A quantum Hall bilayer at total filling 1/2 of graphene's N = 1 Landau level, with bare Coulomb repulsion

Spin-polarized electrons, half in each of two infinite planes, are confined to graphene's N = 1 Landau level, at total filling ν = 1/2, with no tunnelling. Lengths are in magnetic lengths ℓ, and energies in e²/ℓ. The pair potential is v(r) = 1/r, with transform v̂(k) = 2π/k. The level's form factor is F = 1 − (1/4)x, with x = k². Between the layers it is v_o = v(√(r² + d²)), for separations d = 0.5, 1.5 and 4. We bound ε, the least interaction energy per particle less the uniform mean field, in this projected model.

Bounds are rounded outwards: lower ones and their terms down, and upper ones (the trial states' energies) up. Gaps and percentages come from the printed numbers.

A particle has on average aₘ ≥ 0 partners of relative angular momentum m in its own layer, and bₘ ≥ 0 in the other. The guiding centres Rⱼ have three nonnegative structure factors s = ⟨|Σⱼσⱼ exp(ik·Rⱼ)|²⟩/N, averaged over angles. In s₊, σ = 1 and the mean density's peak is removed; in s₋, σ = ±1 by layer; and in sₓ, σ flips the layer. With [f] = ∫s f exp(−x/2) dx, x = k² and Laguerre's Lₘ(x),

aₘ = 1/2 − 2(−1)ᵐ + ([Lₘ]₊ + [Lₘ]₋)/2, bₘ = 1/2 + ([Lₘ]₊ − [Lₘ]₋)/2, [Lₘ]ₓ = (−1)ᵐ(2 − bₘ).

The last relation holds because swapping a pair's labels is, by the statistics, swapping its positions. Likewise aₘ = 0 for even m. With U_± = F²(v̂ ± v̂_o)/(8π), ε = ε₀ + ([U₊]₊ + [U₋]₋)/2, where ε₀ = −½∫(U₊ + U₋) exp(−x/2) dx = −0.43083, rounded down. Since s ≥ 0, any W ≤ U has [W] ≤ [U], and any Y ≥ 0 has [Y] ≥ 0. A certificate is a W whose moment the constraints bound from below. Interval arithmetic proves each inequality for all x > 0.

d = 0.5.
W₊ = 0.0648L₀ + 0.0268L₁ + 0.0128L₂ + 0.0011L₃ = 0.1055 − 0.0557x + 0.0161x²/2 − 0.0011x³/6 ≤ U₊
W₋ = 0.0611L₀ + 0.0269L₁ + 0.012L₂ + 0.0012L₃ = 0.1012 − 0.0545x + 0.0156x²/2 − 0.0012x³/6 ≤ U₋
Y = 0.0002L₀ − 0.0001L₁ + 0.0001L₂ − 0.0001L₃ = 0.0001 + 0.0002x − 0.0002x²/2 + 0.0001x³/6 ≥ 0

x | 0.5 | 1 | 1.5 | 2 | 4 | 7 | 10.5 | 15
U₊ | 0.4608 | 0.2259 | 0.1230 | 0.0660 | 0 | 0.0673 | 0.2440 | 0.5586
W₊ | 0.0796 | 0.0577 | 0.0394 | 0.0248 | −0.0002 | 0.0472 | 0.1959 | 0.4625
U₋ | 0.0806 | 0.0553 | 0.0365 | 0.0224 | 0 | 0.0390 | 0.1634 | 0.4178
W₋ | 0.0759 | 0.0543 | 0.0363 | 0.0218 | −0.0048 | 0.0333 | 0.1574 | 0.3637
Y | 0.0002 | 0.0002 | 0.0002 | 0.0002 | 0.0004 | 0.0023 | 0.0105 | 0.0369

So [W₊]₊ + [W₋]₋ − [Y]ₓ = 0.1884 − 0.211ν + 0.0039b₀ + 0.0537a₁ + 0.0009b₂ + 0.0023a₃, and ε ≥ −0.4309 + 0.0414 = −0.3895.

d = 1.5.
W₊ = 0.12165L₀ + 0.0527L₁ + 0.02265L₂ + 0.004L₃ = 0.201 − 0.11x + 0.03465x²/2 − 0.004x³/6 ≤ U₊
W₋ = 0.11505L₀ + 0.0524L₁ + 0.02275L₂ + 0.0041L₃ = 0.1943 − 0.1102x + 0.03505x²/2 − 0.0041x³/6 ≤ U₋
Y = 0.0002L₀ − 0.0001L₁ + 0.0001L₂ − 0.0001L₃ = 0.0001 + 0.0002x − 0.0002x²/2 + 0.0001x³/6 ≥ 0

x | 0.5 | 1 | 1.8 | 2.6 | 2.7 | 4 | 8.2 | 8.4
U₊ | 0.3644 | 0.1720 | 0.0639 | 0.0207 | 0.0174 | 0 | 0.0976 | 0.1057
W₊ | 0.1502 | 0.1077 | 0.0552 | 0.0204 | 0.0172 | −0.0045 | 0.0964 | 0.1043
U₋ | 0.1770 | 0.1092 | 0.0488 | 0.0173 | 0.0147 | 0 | 0.0949 | 0.1030
W₋ | 0.1435 | 0.1009 | 0.0487 | 0.0142 | 0.0111 | −0.0098 | 0.0923 | 0.1002
Y | 0.0002 | 0.0002 | 0.0002 | 0.0002 | 0.0002 | 0.0004 | 0.0042 | 0.0046

So [W₊]₊ + [W₋]₋ − [Y]ₓ = 0.3368 − 0.402ν + 0.0068b₀ + 0.1051a₁ + 0.0004b₁ + 0.0081a₃, and ε ≥ −0.43083 + 0.06790 = −0.36293.

d = 4.
W₊ = 0.1322L₀ + 0.0602L₁ + 0.02595L₂ + 0.0052L₃ = 0.22355 − 0.1277x + 0.04155x²/2 − 0.0052x³/6 ≤ U₊
W₋ = 0.1319L₀ + 0.0602L₁ + 0.02595L₂ + 0.0052L₃ = 0.22325 − 0.1277x + 0.04155x²/2 − 0.0052x³/6 ≤ U₋

x | 0.5 | 1 | 2 | 2.8 | 4 | 8 | 15
U₊ | 0.2867 | 0.1432 | 0.0443 | 0.0135 | 0 | 0.0884 | 0.4882
W₊ | 0.1648 | 0.1158 | 0.0443 | 0.0098 | −0.0103 | 0.0878 | 0.0574
U₋ | 0.2547 | 0.1380 | 0.0440 | 0.0134 | 0 | 0.0884 | 0.4882
W₋ | 0.1645 | 0.1155 | 0.0440 | 0.0095 | −0.0106 | 0.0875 | 0.0571

So [W₊]₊ + [W₋]₋ = 0.3704 − 0.4471ν + 0.0003b₀ + 0.1204a₁ + 0.0104a₃, and ε ≥ −0.43083 + 0.07342 = −0.35741.

Upper bounds come from Hartree–Fock states. In a coherent one every electron is in the layers' even superposition, and in a staggered one each layer has its own shifted copy of the pattern.

State | d = 0.5 | d = 1.5 | d = 4
coherent uniform occupation | −0.190 | −0.1630 | −0.1359
coherent stripes | −0.315 (period 4.2) | −0.2734 (period 4.2) | −0.2278 (period 4.2)
coherent triangular Wigner crystal | −0.325 | −0.2820 | −0.2351
coherent triangular crystal of 2-particle bubbles | −0.319 | −0.2773 | −0.2307
coherent triangular crystal of 3-particle bubbles | −0.304 | −0.2662 | −0.2216
staggered stripes | −0.307 (period 6.9) | −0.2883 (period 4.9) | −0.2855 (period 4.6)
staggered triangular Wigner crystal | −0.333 | −0.3281 | −0.3263
staggered square Wigner crystal | −0.338 | −0.3273 | −0.3229
staggered square crystal of 2-particle bubbles | −0.309 | −0.2733 | −0.2535

Optimized lower bounds follow, first from the pair constraints up to a given m, and last with one group of them left out.

Constraints | d = 0.5 | d = 1.5 | d = 4 | Time
s ≥ 0 alone | −0.431 | −0.4309 | −0.4309 | –
m ≤ 1 | −0.414 | −0.4063 | −0.4054 | 0.1 s
m ≤ 3 | −0.389 | −0.3622 | −0.3573 | 0.1 s
m ≤ 5 | −0.389 | −0.3602 | −0.3534 | 0.2 s
m ≤ 7 | −0.388 | −0.3599 | −0.3534 | 0.2 s
m ≤ 11 | −0.387 | −0.3598 | −0.3530 | 0.3 s
m ≤ 15 | −0.387 | −0.3598 | −0.3527 | 0.7 s
m ≤ 19 | −0.387 | −0.3598 | −0.3526 | 0.7 s
m ≤ 19 without the statistics' zeros | −0.388 | −0.3601 | −0.3530 | –
m ≤ 18 without aₘ ≥ 0 | −0.426 | −0.4243 | −0.4242 | –
m ≤ 19 without bₘ ≥ 0 | −0.390 | −0.3614 | −0.3527 | –
m ≤ 19 without sₓ ≥ 0 | −0.387 | −0.3598 | −0.3526 | –

With gaps relative to the best trial energy:
At d = 0.5, −0.387 ≤ ε ≤ −0.338 (14%).
At d = 1.5, −0.3598 ≤ ε ≤ −0.3281 (9.7%).
At d = 4, −0.3526 ≤ ε ≤ −0.3263 (8.1%).

The first amplitudes at the relaxations' optima are uncertified, and 0 means under 0.0005.

m | 0 | 1 | 2 | 3 | 4 | 5 | 6 | 7
pseudopotential Vₘ in a layer | 0.706 | 0.492 | 0.376 | 0.293 | 0.252 | 0.225 | 0.205 | 0.189
d = 0.5, Vₘ across | 0.573 | 0.432 | 0.345 | 0.286 | 0.249 | 0.223 | 0.203 | 0.188
d = 0.5, aₘ | 0 | 0 | 0 | 0.30 | 0 | 2.33 | 0 | 0
d = 0.5, bₘ | 0 | 0.24 | 0 | 3.83 | 0.19 | 0 | 0 | 0
d = 1.5, Vₘ across | 0.404 | 0.337 | 0.289 | 0.255 | 0.229 | 0.209 | 0.193 | 0.180
d = 1.5, aₘ | 0 | 0 | 0 | 0 | 0 | 1.20 | 0 | 4.13
d = 1.5, bₘ | 0 | 0 | 1.57 | 2.21 | 0 | 0 | 0.28 | 0.06
d = 4, Vₘ across | 0.218 | 0.202 | 0.189 | 0.178 | 0.169 | 0.161 | 0.153 | 0.147
d = 4, aₘ | 0 | 0 | 0 | 0 | 0 | 0.60 | 0 | 5.27
d = 4, bₘ | 0 | 0.09 | 2.59 | 0.56 | 0 | 0 | 0 | 0.20